Heat-bath dynamics of sequences of 4 letters with forbidden neighbours

Each site of an infinite chain holds one of a, b, c, d. There may be no string bb, bd, cb, cc or da. All allowed configurations have equal weight. At rate 1 each site is redrawn given all the others. Bound the generator's gap Δ in equilibrium.

All bounds are rounded outwards (lower ones down, upper ones up). The percentage width comes from the printed bounds, as does the percentage after “at least”, which is rounded down.

Minus the generator is H = Σhᵢ, with projectors hᵢ = 1 − (conditional average over site i). In each context, with a dot for that site, the odds of a:b:c:d are
1:1:1:0 in a·a
1:0:0:1 in a·b c·b c·c c·d
1:1:0:1 in a·c
1:0:1:1 in a·d
1:0:1:0 in b·a b·d
0:1:1:0 in d·a
0:1:0:1 in d·c
0:0:1:1 in d·d
Elsewhere its value is forced.
The moves connect all fillings of 2 or more sites, so only constants are invariant.

Path coupling gives Δ ≥ κ if a one-site difference between two copies always heals faster, by κ, than it spreads. The same update rule extends to forbidden configurations, so the copies may pass through those. The difference heals at rate 1, and spreads at the total variation by which it shifts a neighbour's law. When the site beyond is a, b, c, d, that is:
difference | left | right | worst total
a/b | 2/3, 1/2, 1/2, 1 | 1/3, 1/2, 2/3, 1/3 | 5/3
a/c | 1/3, 1/2, 1/2, 1/2 | 2/3, 0, 1/3, 1/3 | 7/6
a/d | 1/3, 0, 1/2, 1/2 | 1/3, 1/2, 1/3, 1/3 | 1
b/c | 1/3, 0, 0, 1/2 | 1/2, 1/2, 1/2, 1/2 | 1
b/d | 1/3, 1/2, 0, 1/2 | 1/2, 1, 1, 1/2 | 3/2
c/d | 1/3, 1/2, 0, 1/2 | 1, 1/2, 1/2, 1/2 | 3/2
So κ = 1 − 5/3 = −2/3, which fails.

H² is H plus anticommutators, and only nearby ones can be negative. They obey {hᵢ,hⱼ} ≥ −c(hᵢ + hⱼ), with c the largest canonical correlation below 1 between the two sites, given the rest. The leading cases, one for each nonzero value:
context | joint weights | c²
a··a | [[1,1,1,0], [1,0,1,0], [1,0,0,0], [0,1,1,0]] | 36x² − 17x + 1 = 0, x = (17 + √145)/72
a··b | [[1,0,0,1], [1,0,0,0], [1,0,0,1], [0,0,0,1]] | 1/3
a··d | [[1,0,1,1], [1,0,1,0], [1,0,0,1], [0,0,1,1]] | 1/6
c··b | [[1,0,0,1], [0,0,0,0], [0,0,0,0], [0,0,0,1]] | 1²/(2·1·1·2) = 1/4
d··a | [[0,0,0,0], [1,0,1,0], [1,0,0,0], [0,1,1,0]] | 16x² − 12x + 1 = 0, x = (3 + √5)/8
d··b | [[0,0,0,0], [1,0,0,0], [1,0,0,1], [0,0,0,1]] | 1/2
So c ≤ 0.81: H² ≥ (1 − 2c)H has coefficient −0.62 and fails.

The transfer matrix on a, b, c, d is [[1,1,1,1], [1,0,1,0], [1,0,0,1], [0,1,1,1]]. From x⁴ − 2x³ − 2x² − x + 1 = 0 its top eigenvalue is 2.797, with left vector (1, 0.7623, 1.035, 1.132) and right (1, 0.5674, 0.5872, 0.6425). Unrounded, these give P(aa) = 0.129, P(ab) = 0.073, P(ac) = 0.076, P(ad) = 0.083, P(ba) = 0.098, P(bc) = 0.058, P(ca) = 0.134, P(cd) = 0.086, P(db) = 0.083, P(dc) = 0.086, P(dd) = 0.094.

Upper bounds. A test function Σₓe^(ikx)uₓ gives Δ ≤ f/S, its Dirichlet form over its variance, per site. Below, [w] is 1 where the string w occurs and 0 elsewhere. For u = [c] at k = π, f sums probability × rate × |change|² over one direction of each move that contributes: a(c→a) 0.07585 × 1/3 × 1; a(c→b)a 0.04618 × 1/3 × 1; a(d→c)d 0.02967 × 1/3 × 1; b(c→a) 0.05782 × 1/2 × 1; d(c→b)a 0.05229 × 1/2 × 1; d(d→c)d 0.03359 × 1/2 × 1. S is the Fourier sum of the covariances at all distances, and both come from unrounded values. The best few distinct bounds from each length of string, with k the best multiple of π/2 or π/3 for each u:
u | mean | covariance at distance 0, 1, … | k | S | f | Δ ≤
[c] | 0.220 | 0.171, −0.0482, 0.00792 | π | 0.2754 | 0.1224 | 0.445
[a] − [b] | 0.205 | 0.476, −0.0846, −0.00633 | π | 0.59758 | 0.29283 | 0.491
[a] − [c] | 0.142 | 0.561, −0.100, 0.0454 | π | 0.845 | 0.384 | 0.455
[a] − [d] | 0.0985 | 0.614, 0.130, 0.00245 | 0 | 0.8920 | 0.4296 | 0.482
[ba] | 0.0985 | 0.0888, −0.00970, 0.00289 | π | 0.115 | 0.0858 | 0.747
[db] | 0.0830 | 0.0761, −0.00689, −0.00689 | 2π/3 | 0.0916 | 0.0682 | 0.745
Optimizing u on 2, 3, 4, 5 sites (7, 20, 56, 156 parameters, 0.1 s) gives Δ ≤ 0.275, 0.2530, 0.2513, 0.2512 at k = 37π/48.

Lower bounds. Let εₘ be the least nonzero level of m consecutive terms with the worst fixed boundary. Terms more than 1 apart commute, so their products are ≥ 0, and ‖h‖ ≤ 1. Squaring the block and adding its translates, as Knabe did, then gives Δ ≥ (mεₘ − 1)/(m − 1). Gosset and Mozgunov's weights j(m + 1 − j) on the terms give (35/32)(ε₅ − 1/7) at m = 5. A semidefinite program also finds a γ for which H² − γH splits into positive m-term pieces and positive distant products, so Δ ≥ γ.
m | largest matrix | εₘ ≥ | that boundary | Knabe | Gosset–Mozgunov | unknowns in the program | γ | seconds
2 | 9 | 0.1909 | d…a | none | none | 18 | fails (≈ −0.22) | 0.04
3 | 25 | 0.1999 | d…a | none | none | 213 | 0.209 | 0.2
4 | 70 | 0.2142 | d…a | none | 0.0169 | 1880 | 0.2463 | 3
5 | 196 | 0.2249 | d…b | 0.0311 | 0.0897 | – | not run | 0.1

So 0.2463 ≤ Δ ≤ 0.2512, a width of 2.0% of the upper bound. The level ε₅ ≤ 0.2250, with 28, 51, 19, 2, <1% of its energy on successive terms, lies at least 8.6% below Δ: the ends put it inside the bulk gap.